The 4fπ level of Be³⁺ beside an antiproton at R = 2 bohr

An electron in ℝ³ has H = −½Δ − 4/r_A + 1/r_B in atomic units, with A and B fixed 2 apart. In ξ = (r_A+r_B)/2 and η = (r_B−r_A)/2, 4fπ has axial angular momentum m = 1, no node in ξ and 2 nodes in η. We enclose the 4fπ eigenvalue E.

Bounds are rounded outwards (lower ones down, upper ones up). Gaps and percentages come from the printed numbers, unless stated otherwise.

At R = 0 the level is the 4f state of charge 3, at −9/32. At large R, 4fπ becomes A's n = 4 parabolic state with n₁ = 0, n₂ = 2, at −1/2. The united-atom series −9/32 + (3/1120)R² estimates −0.2705, without proof.

With E = −(1/2)p², 2r_Ar_B(H−E) splits into
X = −∂(ξ²−1)∂ + 1/(ξ²−1) + p²(ξ²−1) − 6ξ on ξ > 1 and Y = −∂(1−η²)∂ + 1/(1−η²) + p²(1−η²) − 10η on |η| < 1.
Let α be X's lowest eigenvalue, and β Y's third. Both grow with p, and they cancel at the p of 4fπ. So any p and λ with α ≥ λ ≥ −β prove E ≥ −(1/2)p², and the reverse inequalities prove the reverse.

For a lower bound take p = 0.74 and λ = −12.98, and put ν = 6/2p = 150/37 and x = 1.48(ξ−1). Expand in Laguerre functions, f = √x e^(−x/2) Σ cₖLₖ⁽¹⁾(x), whose squared norms go as the binomials C(k+1,1). X is the diagonal 2.96(k+1) − ν(ν−1) − 6, plus D†D with D = x d/dx + x/2 − 113/37, minus 0.74/(x+2.96). D†D is a sum of squares that link neighbouring k. The last term is −1/4 plus more squares, since f²x/(x+2.96) is the minimum of (f−d)² + xd²/2.96 over a second series d with coefficients dₖ. Dropping the squares that reach k ≥ 3 can only lower X + 12.98. It leaves a diagonal tail ≥ 6.18 and this form, exact in the proof and rounded here:
−2.691c₀² + 0.5374c₁² + 9.686c₂² + (2.554c₀ + 2c₁)² + 2(1.554c₁ + 3c₂)² + 0.25(c₀ − d₀)² + 0.5(c₁ − d₁)² + 0.75(c₂ − d₂)² + 0.1689(d₀ − d₁)² + 0.5068(d₁ − d₂)².
Gaussian elimination, here and below on the exact form, gives the pivots 0.419 (d₀), 3.93 (c₀), 1.10 (d₁), 3.11 (c₁), 1.02 (d₂), 0.418 (c₂). Each negative one counts an eigenvalue under λ, and with no negative pivot, α ≥ −12.98.

On series Σ (2l+1)uₗPₗ⁽¹⁾(η) of associated Legendre functions, Y − 12.98 has the form Σ C(l+1,2)[(2l+1)(l²+l−22.98)uₗ² + 10(l+2)(uₗ−uₗ₊₁)² + 0.5476(l+2)(l+3)(uₗ−uₗ₊₂)²/(2l+3)]. Dropping the squares that reach l ≥ 7 leaves a tail ≥ 33.02 and this symmetric 6×6 band matrix:
l | diagonal | to l+1 | to l+2 | pivot
1 | −31.63 | −30 | −1.314 | −31.6
2 | −100.0 | −120 | −4.694 | −71.5
3 | −28.89 | −300 | −10.95 | 168
4 | 657.4 | −600 | −20.91 | 150
5 | 2819 | −1050 | – | 268
6 | 6263 | – | – | 1448
With 2 negative pivots, β ≥ 12.98 and E ≥ −(1/2)(0.74)² ≥ −0.2738.

For an upper bound keep every square, but set the coefficients with k ≥ 3 or l ≥ 7 to zero, which can only raise α and β. At p = 0.735, λ = −13.1 and ν = 200/49, X + 13.1 gives
−2.788c₀² + 0.3038c₁² + 9.276c₂² + (2.582c₀ + 2c₁)² + 2(1.582c₁ + 3c₂)² + 3(0.5816c₂)² + 0.25(c₀ − d₀)² + 0.5(c₁ − d₁)² + 0.75(c₂ − d₂)² + 0.1701(d₀ − d₁)² + 0.5102(d₁ − d₂)² + 1.020d₂²,
which is about −0.96 at (d₀, c₀, d₁, c₁, d₂, c₂) = (2, 4, −1, −3, 0, 1), so α < −13.1. Y − 13.1 gives Σ C(l+1,2)[(2l+1)(l²+l−23.1)uₗ² + 10(l+2)(uₗ−uₗ₊₁)² + 0.540225(l+2)(l+3)(uₗ−uₗ₊₂)²/(2l+3)]:
l | diagonal | to l+1 | to l+2 | pivot
1 | −32.00 | −30 | −1.297 | −32.0
2 | −101.9 | −120 | −4.631 | −73.7
3 | −34.10 | −300 | −10.80 | 157
4 | 646.3 | −600 | −20.63 | 102
5 | 2834 | −1050 | – | −921
6 | 7965 | – | – | 9459
With 3 negative pivots, β < 13.1 and E < −0.2701.

Keeping N Laguerre and L Legendre terms, and tuning p, gives these bounds on E. The spreads are the distances between the two bounds on α, and on β, at the true p.
N | L | α spread | β spread | lower | upper | gap/(−E) | time
0 | 0 | – | – | −1.18 | none | – | 5 ms
2 | 4 | 1 | 2 | −0.323 | −0.248 | 27% | 7 ms
3 | 6 | 0.03 | 0.01 | −0.27341 | −0.27269 | 0.26% | 8 ms
4 | 8 | 0.0002 | 4×10⁻⁶ | −0.2730179 | −0.2730143 | 0.0013% | 8 ms
5 | 8 | 8×10⁻⁶ | 4×10⁻⁶ | −0.27301669 | −0.27301646 | 8.4×10⁻⁵% | 10 ms
6 | 10 | 7×10⁻⁷ | 2×10⁻¹⁰ | −0.273016566 | −0.273016552 | 5.1×10⁻⁶% | 10 ms
The first row, with no squares, solves 4p + 3/p − 9/p² = 4.25. With long cuts but one whole group of squares omitted, the bound is −0.932 without 10(1−η) (241% too low), −0.326 without D†D (19% too low), −0.2795 without p²(1−η²) (2.4% too low) and −0.2761 without the differences of the dₖ (1.1% too low). The estimate −0.2705 was 0.92% too high.

Uncertified, the eigenfunctions of X and Y for 4fπ have ⟨ξ⟩ = 4.832, ⟨ξ²⟩ = 26.51, ⟨η⟩ = −0.106 and ⟨η²⟩ = 0.419. So ⟨1/r_A⟩ = (4.832 − 0.106)/(26.51 − 0.419) = 0.181, ⟨1/r_B⟩ = (4.832 + 0.106)/(26.51 − 0.419) = 0.189. Their unrounded values give ⟨−½Δ⟩ = 0.262 and, by the virial theorem, dE/dR = 0.0053.

Going through the united atom's n = 4 shell, cuts that reach a gap of 0.01% before rounding give:
level | ξ, η nodes | p | N | L | E
4sσ | 3, 0 | 0.84 | 8 | 6 | [−0.35138, −0.35134]
4pσ | 2, 1 | 0.78 | 5 | 7 | [−0.30738, −0.30735]
4pπ | 2, 0 | 0.82 | 6 | 6 | [−0.33263, −0.33260]
4dσ | 1, 2 | 0.71 | 5 | 8 | [−0.25209, −0.25207]
4dπ | 1, 1 | 0.76 | 5 | 7 | [−0.28799, −0.28797]
4dδ | 1, 0 | 0.79 | 4 | 5 | [−0.31197, −0.31194]
4fσ | 0, 3 | 0.73 | 4 | 8 | [−0.26550, −0.26548]
4fπ | 0, 2 | 0.74 | 4 | 7 | [−0.27303, −0.27301]
4fδ | 0, 1 | 0.75 | 3 | 6 | [−0.28478, −0.28477]
4fφ | 0, 0 | 0.77 | 3 | 5 | [−0.29752, −0.29750]
This proves 4sσ < 4pπ < 4dδ < 4pσ < 4fφ < 4dπ < 4fδ < 4fπ < 4fσ < 4dσ.